Three proposed lower bounds for 10 electrons (7 up, 3 down) in a 3D trap

In the 3D continuum and in oscillator units, 10 electrons (7 up, 3 down) have H = Σ (pᵢ² + rᵢ²)/2 + Σ 3/rᵢⱼ, with 45 pairs. E is the lowest energy.
Test these claims.
(a) Use 1/r ≥ 3/(2·3.4) − r²/(2·3.4³). Each electron's 9 partners reduce its spring constant by 27/3.4³, and the terms rᵢ·rⱼ average to zero, so E ≥ 26·√(1 − 27/3.4³) + 202.5/3.4.
(b) Use 1/r ≥ 3/(2·3.4) − r²/(2·3.4³). An antisymmetric state of 10 fermions needs 15 quanta, so E ≥ 3/2 + (57/2)·√(1 − 30/3.4³) + 202.5/3.4.
(c) Add a neutralizing ball of radius 3.4. The field's energy is positive, so Σ 1/rᵢⱼ ≥ 0.9·10²/3.4 − Σ rᵢⱼ²/(2·3.4³), and E ≥ 3/2 + (49/2)·√(1 − 30/3.4³) + 270/3.4.

Final and intermediate bounds are rounded outwards (lower ones down, upper ones up) unless marked otherwise, with their coefficients rounded in the safe direction. The gap comes from the printed bounds.

1. A determinant. Fill the unit oscillator's orbitals, labelled by Cartesian quanta: (0,0,0) (1,0,0) (0,1,0) (0,0,1) (1,1,0) (1,0,1) (0,1,1) for spin up; (0,0,0) (1,0,0) (0,1,0) for spin down. The pair distribution follows from the form factors ⟨a|e^(ik·r)|b⟩, quoted without e^(−x/2), where x = k²/2. Each mode contributes the Laguerre polynomial Lₙ(y) on the diagonal, and the squared modulus (m!/n!)y^(n−m)[Lₘ^(n−m)(y)]² between m < n quanta, with y half the square of that component of k.
Averaged over directions, the square of the diagonal form factors' sum is 100 − 220x/3 + 263x²/15 − 22x³/15 + x⁴/21.
Exchange removes the sum of all squared moduli, 7 + 2.2x² − 2x³/35 + x⁴/21 (spin up) and 3 + 8x²/15 (spin down).
Halving the rest, Σ⟨e^(ik·rᵢⱼ)⟩ = (45 − 110x/3 + 7.4x² − 74x³/105)e^(−x). By Fourier transformation, xʲe^(−x) adds to ⟨rˢ⟩ the Gaussian's value times (−s/2)(1 − s/2)…(j − 1 − s/2).
In Σ⟨1/rᵢⱼ⟩ the powers of x count as 1, 1/2, 3/4, 15/8 times √(2/π), which gives (45 − 55/3 + 5.55 − 37/28)·√(2/π) ≤ 24.651.
No particle can lose a quantum, so the centre of mass is in its ground state, and the relative motion has the oscillator energy 11 + 27/2 = 49/2, half of it kinetic.

2. The upper bound. Stretching only the relative coordinates by t gives ⟨H⟩ ≤ 3/2 + 49/(4t²) + 49t²/4 + 73.953/t. At t = 1.54, E ≤ 83.74.

3. A bound that holds. 1/r is convex in r², so 1/r ≥ 3/(2d) − r²/(2d³) for any d > 0, which leaves a solvable oscillator. The sum of rᵢⱼ² is the particle number times the sum of squared distances from the centre of mass, so only the relative modes soften, to a frequency Ω. Here Ω² = 1 − 30/d³ and the constant is 202.5/d. Filling shells, the relative modes give at least (49/2)Ω. At and near the optimized d:
d = 3.4: Ω = √(1 − 30/3.4³) ≥ 0.4865 and E ≥ 3/2 + (49/2)·0.4865 + 202.5/3.4 ≥ 72.97
d = 4.2: Ω = √(1 − 30/4.2³) ≥ 0.7714 and E ≥ 3/2 + (49/2)·0.7714 + 202.5/4.2 ≥ 68.61

4. The claims.
(a) comes to about 74.11, which the bounds here don't decide. The argument fails. Σ rᵢ·rⱼ over pairs can be as low as −Σ rᵢ²/2, which replaces 9 by 10 for the relative modes.
(b) comes to about 74.93, which the bounds here don't decide. The argument fails. The spatial function is antisymmetric only within the 7 up and the 3 down, which needs eleven quanta.
(c) comes to 92.83 (rounded down), and is false: the trial state lies at least 9.09 below it. The field's energy includes each electron's own, which has to be made finite by smearing and then subtracted. With balls, that takes off at least 0.9·10^(4/3)/3.4.

Result: 72.97 ≤ E ≤ 83.74. The gap is 18.7% of the trial energy's rise above the free level, 83.74 − 26 = 57.74.